Temple and Lehmann bounds for an attractive power law in the s wave

In the continuum in three dimensions, H = −∇² + V(r) (ħ = 1, mass ½), with V(r) = −1/√r. Bound the lowest level E with ℓ = 0, using N-term polynomials in r times r e^(−0.4r) or in r² times r e^(−0.05r²) as reduced radial functions. Errors are relative to the binding energy.

Bounds are rounded outwards (lower ones down, upper ones up), and Temple's parameter ρ is rounded down. Errors and the gap come from the printed numbers.

Temple's bound, E ≥ ⟨H⟩ − σ²/(ρ − ⟨H⟩) with σ² = ⟨H²⟩ − ⟨H⟩², follows from (H − E)(H − ρ) ≥ 0. It needs a ρ above ⟨H⟩ and no higher than the rest of this sector's spectrum. Interval arithmetic shows V ≥ −0.1985 − 1.26/r. That Coulomb potential, a constant plus −b/r with b = 1.26, adds −b²/(2n + 2)² to that constant for n nodes. It therefore has its second level at −0.1985 − (1.26/4)² ≈ −0.2977, so take ρ = −0.298. For reference, node counting gives −0.43804125 < E < −0.43804124. The tables give the N-term Ritz upper bound, that state's variance and Temple bound, and Lehmann's lower bound. Brackets give errors from the middle of the node count's interval.

For u = r e^(−0.4r), Hu/u = 0.8/r − 1/√r − 0.16. ⟨1/r⟩ = 2/5 = 0.4 and ⟨1/√r⟩ = 3√5 √π/20 ≈ 0.594499, so ⟨H⟩ ≈ −0.434499. The square is 0.64/r² − 1.6/r^(3/2) + 0.744/r + 0.32/√r + 0.0256, so ⟨H²⟩ ≈ 0.20480 − 0.50731 + 0.29760 + 0.19024 + 0.02560 ≈ 0.21093 and σ² ≈ 0.02214. Temple subtracts 0.02214/0.1365 ≈ 0.1622.
With u normalized and ru added, the matrices of 1, H and H² are S ≈ [[1, 3.75], [3.75, 18.75]], H ≈ [[−0.434499, −1.65781], [−1.65781, −7.12792]] and G ≈ [[0.210934, 0.641834], [0.641834, 3.26394]]. From the unrounded entries, Ritz's equation is λ² + 0.606123λ + 0.0743980 ≈ 0. Lehmann's bound, the best Temple bound in the span, is the root below ρ of det(G − ρH − λ(H − ρS)), here λ² − 1.48568λ − 0.869303 ≈ 0.
N | Ritz | its σ² | its Temple bound | Lehmann
1 | −0.4344 (0.83%) | 0.0221 | −0.597 (36%) | −0.597 (36%)
2 | −0.4351 (0.67%) | 0.0150 | −0.545 (24%) | −0.450 (2.7%)
3 | −0.43754 (0.11%) | 0.00418 | −0.468 (6.8%) | −0.4444 (1.5%)
4 | −0.437975 (0.015%) | 0.00137 | −0.4478 (2.2%) | −0.4409 (0.65%)
6 | −0.4380345 (0.0015%) | 0.000488 | −0.4416 (0.81%) | −0.4393 (0.29%)
8 | −0.4380388 (0.00056%) | 0.000290 | −0.4402 (0.49%) | −0.43876 (0.16%)
At N = 8 (40 ms), the Ritz state's innermost 1% of probability carries 99% of σ², and its outermost 1% carries under 1%. The node count's ρ = −0.264 would take Lehmann's bound to −0.43852 (0.11%).

For u = r e^(−0.05r²), Hu/u = −1/√r + 0.3 − 0.01r². ⟨1/√r⟩ ≈ 0.575143 and ⟨r²⟩ = 15, so ⟨H⟩ ≈ −0.425143. The square is 1/r − 0.6/√r + 0.09 + 0.02r^(3/2) − 0.006r² + 0.0001r⁴, so ⟨H²⟩ ≈ 0.356825 − 0.345086 + 0.090000 + 0.143786 − 0.090000 + 0.037500 ≈ 0.193025 and σ² ≈ 0.012278. Temple subtracts 0.012278/0.12714 ≈ 0.09657.
Adding r²u gives S ≈ [[1, 15], [15, 375]], H ≈ [[−0.425143, −6.43929], [−6.43929, −120.509]] and G ≈ [[0.193025, 2.8775], [2.8775, 50.3797]]. From the unrounded entries, Ritz's equation is λ² + 0.578394λ + 0.0651277 ≈ 0. Lehmann's is λ² + 0.490141λ − 0.0147570 ≈ 0.
N | Ritz | its σ² | its Temple bound | Lehmann
1 | −0.425 (3.0%) | 0.0123 | −0.522 (19%) | −0.522 (19%)
2 | −0.425 (3.0%) | 0.0121 | −0.521 (19%) | −0.519 (18%)
3 | −0.4346 (0.79%) | 0.00766 | −0.491 (12%) | −0.481 (9.8%)
4 | −0.4348 (0.74%) | 0.00743 | −0.490 (12%) | −0.481 (9.8%)
6 | −0.4366 (0.33%) | 0.00553 | −0.477 (8.9%) | −0.469 (7.1%)
8 | −0.43723 (0.19%) | 0.00443 | −0.470 (7.3%) | −0.463 (5.7%)
At N = 8 (40 ms), the Ritz state's innermost 1% of probability carries 68% of σ², and its outermost 1% carries 2%.

With ρ = −0.298, the tables give at best −0.43876 ≤ E ≤ −0.4380388, a gap of 0.16%.